Extinction rate of a population with splitting, coalescence and triplet annihilation

Each site of an infinite chain is empty (0) or holds a particle (1). Strings of adjacent sites change as follows:
1 → 0 at rate 1
010 → 101 at rate 0.5
11 → 10 and 11 → 01 at rate 0.75 each
111 → 000 at rate 0.5
Bound the gap α above the empty state: the supremum of the rates at which the mean particle number decays exponentially from every finite start.

Bounds are rounded outwards (lower ones down, upper ones up). Percentages come from the printed bounds.

Let [w] count the occurrences of a pattern w, with * for any site, and let a prime denote the expected rate of change. Empty sites can be eliminated, as in [10] = [1] − [11]. Then
[1]′ = −0.5[1] − 2.5[11] − [111]
[11]′ = −3.5[11] + [1*1] − 3.5[111] − 0.5[1*11] − 0.5[11*1]
[1*1]′ = 0.5[1] − [11] − 3[1*1] − 0.5[111] + [1**1] − 0.75[1*11] − 0.75[11*1] − 2[1111] − 0.5[1**11] − 0.5[11**1]
[111]′ = −6.5[111] + 0.5[1*11] + 0.5[11*1] − 3.5[1111] − [11*11]

Lower bounds. These equations need not close. It is enough to find a combination F, at least a multiple of the particle number, with F′ ≤ −γF in every finite configuration; then α ≥ γ.
- F = [1] has F′ = −0.5[1] − 2.5[11] − [111]. On the configurations 1, 11, 101, 111, 1001, 1011, 1101, 1111, −F′/F is 0.50, 1.75, 0.50, 2.50, 0.50, 1.33, 1.33, 2.88. In general −F′ − 0.5F = 2.5[11] + [111] ≥ 0, so α ≥ 0.5.
- F = 15[1] − 8[11] − 3[1*1] + 3[111] = 7[1] + 5[01] + 3[001] has F′ = −9[1] − 6.5[11] + [1*1] − 5[111] − 3[1**1] + 7.75[1*11] + 7.75[11*1] − 4.5[1111] + 1.5[1**11] + 1.5[11**1] − 3[11*11]. On the configurations 1, 11, 101, 111, 1001, 1011, 1101, 1111, −F′/F is 0.60, 1.11, 0.63, 1.52, 0.70, 0.82, 0.82, 1.54. In general −F′ − 0.6F = 2.6[11] + 4.7[111] + 3.25[0011] + 0.8[0101] + 5[0111] + 1.5[1001] + 3.95[1100] + 1.5[00011] + 1.5[00111] + 1.5[01001] + 1.5[11100] ≥ 0, so α ≥ 0.6.

Upper bounds. Ending the process once its particles span more than 3 sites only speeds the decay. The shapes 1, 11, 101, 111 then have the generator G = [[−1.5,0,0.5,0], [3.5,−3.5,0,0], [2,0,−3,0], [0,3.5,2.5,−6.5]]. The vector f = (10, 14, 10, 13) has −Gf = (10, 14, 10, 10.5) ≤ 1.00f, so α ≤ 1.00. Widths 2, 4, 6, 9, 12 with f optimized give 1.51, 0.767, 0.675, 0.6555, 0.65358 (the last in 4 s).

An F with F′ ≥ −γF likewise gives α ≤ γ. Linear programs over the patterns up to each length, verified in integers, give:
length | α ≥ | α ≤ | seconds
1 | 0.500 | 4.00 | 0.2
2 | 0.500 | 1.09 | 0.2
3 | 0.616 | 0.827 | 0.2
4 | 0.637 | 0.716 | 0.2
5 | 0.6499 | 0.680 | 0.3
6 | 0.65290 | 0.665 | 0.7
8 | 0.65335 | 0.6556 | 24

So 0.65335 ≤ α ≤ 0.65358, a width of 0.035% of the upper bound. Counts of single sites reach 77% of the upper bound.